Temple and Schur bounds for Fe₄ as a sulfide-bridged cubane

Sites 1, 4 are Fe²⁺ (s = 2); sites 2, 3 are Fe³⁺ (s = 5/2). H = Σ J Sᵢ·Sⱼ over 6 bonds (model values, cm⁻¹):
J = 400 on 2–3
J = 170 on 3–4
J = 150 on 1–2, 1–3, 2–4
J = 55 on 1–4
Bound E(S), the lowest energy of total spin S, and find the ground state's spin.

Bounds are rounded outwards (lower ones down, upper ones up), and the squared elements w and the terms of Schur's sum are rounded up. Errors and differences come from the printed numbers.

With S(…) summing spins, H is H₀ = 55 S₁·S₄ + 400 S₂·S₃ + 150 S(1,4)·S(2,3) plus V = 20 S₃·S₄. If S(1,4) and S(2,3) have spins a and b, H₀ has Kambe's levels ε = −47.5 a(a+1) + 125 b(b+1) + 75 S(S+1) − 3830. Also 20 S₃·S₄ ≥ −20×2×(5/2 + 1) = −140.

By Weyl, a sector's nth level is at least its nth ε − 140; ρ is this bound for n = 2. Its first Kambe state has ⟨H⟩ = η ≥ E, where each bond of V adds J × projection factors × the dot product of the groups it joins. V's squared elements w to other states follow from 6j symbols, and only nonzero ones are listed. Temple gives E ≥ η − Σw/(ρ − η) if η < ρ. The Schur complement gives E ≥ L if L < ρ and Σ w/(ε − 140 − L) ≤ η − L.

S = 0, 5 multiplets: (a, b) = (0, 0) at ε = −3830, (1, 1) at −3675, (2, 2) at −3365, (3, 3) at −2900, …
  η = −3830 + 0 = −3830, and ρ = −3815.
  To (1, 1) at −3675: w = 20²×35/2 = 7000
  Temple: E ≥ −3830 − 7000/15 ≥ −4296.7, worse than Weyl's −3970.
  Schur: L = −3906.6 works, as 7000/91.6 ≤ 76.42 ≤ 76.6.

S = 1, 13 multiplets: (a, b) = (1, 0) at ε = −3775, (2, 1) at −3715, (1, 1) at −3525, (3, 2) at −3500, …
  η = −3775 + 0 = −3775, and ρ = −3855.
  To (2, 1) at −3715: w = 20²×245/24 < 4084
  To (1, 1) at −3525: w = 20²×35/24 < 583.4
  To (0, 1) at −3430: w = 20²×35/6 < 2334
  Temple fails, as η ≥ ρ.
  Schur: L = −3892.9 works, as 4084/37.9 + 583.4/227.9 + 2334/322.9 ≤ 107.76 + 2.56 + 7.23 = 117.55 ≤ 117.9.

S = 2, 18 multiplets: (a, b) = (3, 1) at ε = −3700, (2, 0) at −3665, (4, 2) at −3580, (2, 1) at −3415, …
  η = −3700 + 20×(1/2)×(1/2)×(−4) = −3720, and ρ = −3805.
  To (2, 0) at −3665: w = 20²×7 = 2800
  To (4, 2) at −3580: w = 20²×144/35 < 1646
  To (2, 1) at −3415: w = 20²×2/5 = 160
  To (3, 2) at −3200: w = 20²×16/5 = 1280
  To (2, 2) at −2915: w = 20²×64/175 < 146.3
  Temple fails, as η ≥ ρ.
  Schur: L = −3834.1 works, as 2800/29.1 + 1646/114.1 + 160/279.1 + 1280/494.1 + 146.3/779.1 ≤ 96.22 + 14.43 + 0.58 + 2.6 + 0.19 = 114.02 ≤ 114.1.

Diagonalization certifies −3869.907 ≤ E(0) ≤ −3869.906. Errors from that upper end, relative to η − E ≈ −3830 + 3869.906 = 39.906, with Schur and Ritz keeping the lowest Kambe states exactly:
  Weyl: ≥ −3970 (251%)
  Temple: ≥ −4296.7 (1069%)
  1 state: ≥ −3906.6 (92%), ≤ −3830 (100%)
  2 states: ≥ −3870.43 (1.3%), ≤ −3868.2 (4.3%)
  3 states: ≥ −3869.908 (<0.01%), ≤ −3869.894 (0.030%)
Second-order perturbation theory, −3830 − 7000/155 ≈ −3875.2, is too low by 13% of η − E.

For other spins Weyl gives E(3) ≥ −3770 from (4, 1), E(4) ≥ −3420 from (4, 0), E(5) ≥ −2420 from (4, 1), and no less for the rest. That leaves S = 0 and 1 open. With every sector diagonalized, E(0) ≤ −3869.906 and any other spin has E ≥ −3828.92, so 0 is lowest, by at least 40.986 cm⁻¹.